Two electrons and a repulsive charge in a hard sphere of radius 0.5

In atomic units two electrons have H = −½∇₁² − ½∇₂² + 1/r₁ + 1/r₂ + 1/r₁₂, in the continuum ball r < 0.5, with ψ = 0 at its wall. Enclose E, the lowest ³S level.

Bounds are rounded outwards (lower ones, floors and orbital energies down, and upper ones and Ritz values up). Gaps and differences come from the printed numbers.

Inside the ball 1/r₁₂ ≥ 1, which leaves independent electrons. Their orbitals, bounded by local energies and named as in hydrogen, put floors under the first levels. The last column is an estimate from above, from the largest basis below.
level | orbitals | their energies | floor | Ritz value
1 | 1s 2s | 24.51, 85.12 | 110.63 | 112.60
2 | 2p 3p | 44.06, 124.04 | 169.10 | 171.25
3 | 1s 3s | 24.51, 184.64 | 210.15 | 212.44
4 | 3d 4d | 69.69, 169.50 | 240.19 | 242.29
Given a floor ρ under level 2, Temple's inequality is E ≥ ⟨H⟩ − variance/(ρ − ⟨H⟩) for ⟨H⟩ < ρ. Lehmann's method optimizes it, and can use any later floor that exceeds the previous level's Ritz value, as at levels 2, 3 and 4.

Let x₁, x₂ and x₁₂ be the distances in units of the radius. Trial functions are (1 − x₁)(1 − x₂) times a polynomial Q in them.
Q = x₁ − x₂ has, in the unit ball, ⟨−½∇₁²⟩ = 13, ⟨1/x₁⟩ = 3 and ⟨1/x₁₂⟩ = 49/33. In H these count 8, 4 and 2 times, for both electrons. So ⟨H⟩ ≈ 104.000 + 12.000 + 2.970, and E ≤ 118.97. With variance 3712, Temple subtracts 3712/50.13: E ≥ 44.9, which is weaker than level 1's floor.
Q = (x₁ − x₂) + (x₁² − x₂²) − (x₁x₁₂ − x₂x₁₂) has ⟨−½∇₁²⟩ = 62517/4793, ⟨1/x₁⟩ = 13307/4793 and ⟨1/x₁₂⟩ = 7595/4793. So ⟨H⟩ ≈ 104.347 + 11.105 + 3.169, and E ≤ 118.63. With variance 2796, Temple subtracts 2796/50.48: E ≥ 63.2, which is weaker than level 1's floor.
Q = −2(x₁ − x₂) + 12(x₁² − x₂²) − 9(x₁³ − x₂³) + 4(x₁²x₂ − x₁x₂²) has ⟨−½∇₁²⟩ = 131576/10639, ⟨1/x₁⟩ = 28718/10639 and ⟨1/x₁₂⟩ = 205768/138307. So ⟨H⟩ ≈ 98.939 + 10.797 + 2.976, and E ≤ 112.72. With variance 161.0, Temple subtracts 161.0/56.39: E ≥ 109.85, which is weaker than level 1's floor.

All Q up to a given degree, with gaps relative to ⟨1/r₁₂⟩ ≈ 2.94:
degree | functions | level whose floor is used | Lehmann lower | Ritz upper | relative gap | seconds, given the integrals
1 | 1 | 2 | 44 | 119.0 | 26 | 0.005
2 | 3 | 2 | 72 | 118.3 | 16 | 0.009
3 | 7 | 2 | 111.6 | 112.694 | 0.37 | 0.01
4 | 13 | 4 | 112.33 | 112.672 | 0.12 | 0.01
5 | 22 | 4 | 112.5933 | 112.59850 | 0.0018 | 0.01
7 | 50 | 4 | 112.597899 | 112.5979234 | 8.3e-6 | 0.02
9 | 95 | 4 | 112.597921565 | 112.5979216366 | 2.4e-8 | 0.02
11 | 161 | 2 | 112.5979216313 | 112.5979216336 | 7.8e-10 | 0.04
The first of these printed bounds to beat the floor 110.63 is at degree 3.

At degree 5, keeping only some powers of x₁₂, with the best Ritz value standing for E:
powers | functions | Lehmann | Ritz | E − Lehmann | Ritz − E
0 only | 9 | 112.580 | 112.612 | 0.018 | 0.014
0, 2, 4 | 14 | 112.5913 | 112.5996 | 0.0066 | 0.0017
0, 1 | 15 | 112.5932 | 112.59860 | 0.0047 | 6.8e-4

The best function's kinetic energy is 98.89, and the central charge contributes 10.76 (uncertified). As the radius varies:
radius | lower | upper
0.3 | 297.4581 | 297.4582
0.4 | 171.6393 | 171.6394
0.5 | 112.5979 | 112.5980
0.6 | 80.0912 | 80.0913